Is there a bond in the 7gπ state of CH⁶⁺?

An electron in ℝ³ has H = −½Δ − 6/r_A − 1/r_B in atomic units, with A and B fixed R apart. In ξ = (r_A+r_B)/R and η = (r_B−r_A)/R, the level that becomes 7g in the united atom, 7gπ, has axial angular momentum m = 1, 2 nodes in ξ and 3 nodes in η. With its energy E(R), does W = E + 6/R have a well, or dip under its limit at infinite R?

Bounds are rounded outwards (lower ones down, upper ones up), with distances after "good to" rounded up. The percentage and the limit on t come from the printed numbers, and are rounded down.

4pπ, 5dπ, 6fπ and 7gπ never cross, so at large R they end at −9/8 (n = 4 on A), −18/25 (n = 5 on A), −1/2 (n = 6 on A) and −18/49 (n = 7 on A), 7gπ with parabolic numbers n₁ = 2, n₂ = 3. There W ≈ −18/49 + 5/R − 7/(4R²) + 343/(12R³) (uncertified), which repels at long range through the charges 1 and 5 of the fragments.

With E = −2p²/R², 2r_Ar_B(H−E) is the sum of X = −∂(ξ²−1)∂ + 1/(ξ²−1) + p²(ξ²−1) − 7Rξ on ξ > 1 and Y = −∂(1−η²)∂ + 1/(1−η²) + p²(1−η²) − 5Rη on |η| < 1. X's third eigenvalue α and Y's fourth β grow with p and cancel at the level, so 7gπ lies above a trial energy exactly when α + β > 0 there. On Laguerre and Legendre series, X and Y are diagonal plus a sum of squares. Dropping the squares beyond a cut gives exact floors under α and β, and zeroing the coefficients beyond it gives ceilings. At R = 87, cuts at N Laguerre and L Legendre terms give:
N | L | W ≥ | W ≤ | above −18/49?
4 | 19 | −0.5928 | −0.2490 | undecided
4 | 21 | −0.4919 | −0.2733 | undecided
4 | 24 | −0.3383 | −0.2976 | yes
4 | 27 | −0.3189 | −0.3077 | yes
4 | 30 | −0.3109 | −0.3098 | yes
4 | 33 | −0.3102 | −0.3100 | yes

By the virial theorem the product RE falls as R grows, with slope −⟨−½Δ⟩. So a floor under E at R keeps W ≥ −18/49 inwards as far as (RE + 6)/(−18/49). From R = 100:
E(100) ≥ −0.378, so RW ≥ 100×(−0.378) + 6 = −31.8, good to 87.
E(87) ≥ −0.38, so RW ≥ 87×(−0.38) + 6 = −27.06, good to 74.
E(74) ≥ −0.382, so RW ≥ 74×(−0.382) + 6 = −22.268, good to 61.
E(61) ≥ −0.385, so RW ≥ 61×(−0.385) + 6 = −17.485, good to 48.
E(48) ≥ −0.389, so RW ≥ 48×(−0.389) + 6 = −12.672, good to 35.
E(35) ≥ −0.397, so RW ≥ 35×(−0.397) + 6 = −7.895, good to 22.
E(22) ≥ −0.414, so RW ≥ 22×(−0.414) + 6 = −3.108, good to 9.
E(9) ≥ −0.471, so RW ≥ 9×(−0.471) + 6 = 1.761, which isn't negative.
These 8 steps (0.1 s) prove W ≥ −18/49 for all R ≤ 100. They exclude neither a well above −18/49 nor one beyond 100. The 5/R alone would allow steps of 5/(18/49) ≈ 13.6; the first is 13, and the shortest but the last 13.

At R = 87, E ≤ −0.37902 lies at least 0.0116 under −18/49, which is at least 16.8% of the repulsion 6/87. Multiplying both charges by t and dividing R by t multiplies E by t² and the repulsion by t³, so 7gπ would dip under its limit for t < 0.168.